The Neumann gap of a polyomino of 18 squares

· · · A · ·
· B C D E ·
F G H I · ·
J K L M N O
· P Q · · ·
· · R · · ·

With ∂ψ/∂n = 0 on the boundary of these 18 unit squares, the continuum −∇² has λ₁ = 0. Bound λ₂. Where does the comparison with a graph lose?

Bounds are rounded outwards (lower ones down, upper ones up). Widths come from the printed bounds.

Let m be the mean of ψ on a square. Over adjacent pairs, Σ(m − m′)² ≤ ∫|∇ψ|², and the variance within the squares is at most ∫|∇ψ|²/π². Adding the variances between and within them gives 1/λ₂ ≤ 1/a + 1/π², where a is the gap of the squares' graph Laplacian.

Dropping BG, DI, JK, KL, LM and PQ leaves a tree. Join every pair of squares by its path. By Cauchy–Schwarz, 18/a is at most the largest total length of the paths through one link.

link | smaller side | sizes | each side's summed distances to it | total length
CH | ABCDE | 5, 13 | 6, 27 | 5×13 + 13×6 + 5×27 = 278
GH | FGJKP | 5, 13 | 6, 27 | 5×13 + 13×6 + 5×27 = 278
HI | IMNO | 4, 14 | 6, 28 | 4×14 + 14×6 + 4×28 = 252
IM | MNO | 3, 15 | 3, 42 | 3×15 + 15×3 + 3×42 = 216
CD | ADE | 3, 15 | 2, 41 | 3×15 + 15×2 + 3×41 = 198
HL | LQR | 3, 15 | 3, 32 | 3×15 + 15×3 + 3×32 = 186
MN | NO | 2, 16 | 1, 57 | 2×16 + 16×1 + 2×57 = 162
LQ | QR | 2, 16 | 1, 47 | 2×16 + 16×1 + 2×47 = 142
FG | FJ | 2, 16 | 1, 43 | 2×16 + 16×1 + 2×43 = 134
GK | KP | 2, 16 | 1, 43 | 2×16 + 16×1 + 2×43 = 134
NO | O | 1, 17 | 0, 73 | 17 + 73 = 90
QR | R | 1, 17 | 0, 63 | 17 + 63 = 80
FJ | J | 1, 17 | 0, 59 | 17 + 59 = 76
KP | P | 1, 17 | 0, 59 | 17 + 59 = 76
AD | A | 1, 17 | 0, 57 | 17 + 57 = 74
DE | E | 1, 17 | 0, 57 | 17 + 57 = 74
BC | B | 1, 17 | 0, 45 | 17 + 45 = 62

So a ≥ 9/139 and λ₂ ≥ 0.0643. The full Laplacian has the diagonal (1, 2, 3, 4, 1, 2, 4, 4, 3, 2, 4, 4, 3, 2, 1, 2, 3, 1). With 0.266 taken off it, the pivots are 0.734, 1.73, 2.16, 1.91, 0.210, 1.73, 2.30, 1.90, −1.67, 1.12, 2.61, 3.85, 2.93, 1.39, 0.016, 0.878, 1.37, 0.0026. Only I's is negative, so a > 0.266 and λ₂ ≥ 0.259. From above, try a bilinear ψ with these corner values:

 ·  ·  ·  2  2  ·  ·
 · −3 −2  1  2  2  ·
−6 −4 −2  1  2  2  ·
−6 −5 −3  1  6 14 17
−6 −5 −4 −1  8 14 17
 · −5 −5 −5  ·  ·  ·
 ·  · −6 −6  ·  ·  ·

Summed from A to R, ∫|∇ψ|² = (4 + 16 + 54 + 6 + 0 + 16 + 30 + 76 + 94 + 6 + 16 + 88 + 310 + 304 + 54 + 4 + 60 + 6)/6 = 572/3, ∫ψ² = (112 + 280 + 36 + 84 + 144 + 1000 + 456 + 58 + 268 + 1092 + 658 + 154 + 592 + 4120 + 8676 + 814 + 534 + 1092)/36 = 10085/18 and ∫ψ = −1. Without its mean, ψ gives λ₂ ≤ 0.341. On triangles of diameter h, Crouzeix–Raviart elements with Liu's correction, and conforming linear ones, give these lower and upper bounds:

h | edges | lower | upper | width/upper | time
1 | 121 | 0.281 | 0.341 | 18% | 8 ms
1/2 | 458 | 0.298 | 0.322 | 7.5% | 20 ms
1/4 | 1780 | 0.3056 | 0.3144 | 2.8% | 30 ms
1/8 | 7016 | 0.3082 | 0.3117 | 1.1% | 0.2 s (also bounding λ₃ to λ₆)

Test each step on an accurate normalized trial state, of energy 0.3100 (uncertified). Its Σ(m − m′)² is 0.2649, which is 85% of that energy. Its means carry 97.6% of the norm, and their Rayleigh quotient on the graph is 0.271, against a ≈ 0.266. The largest jumps in m are 0.30 at MN, 0.22 at LM, 0.20 at NO and 0.12 at HI.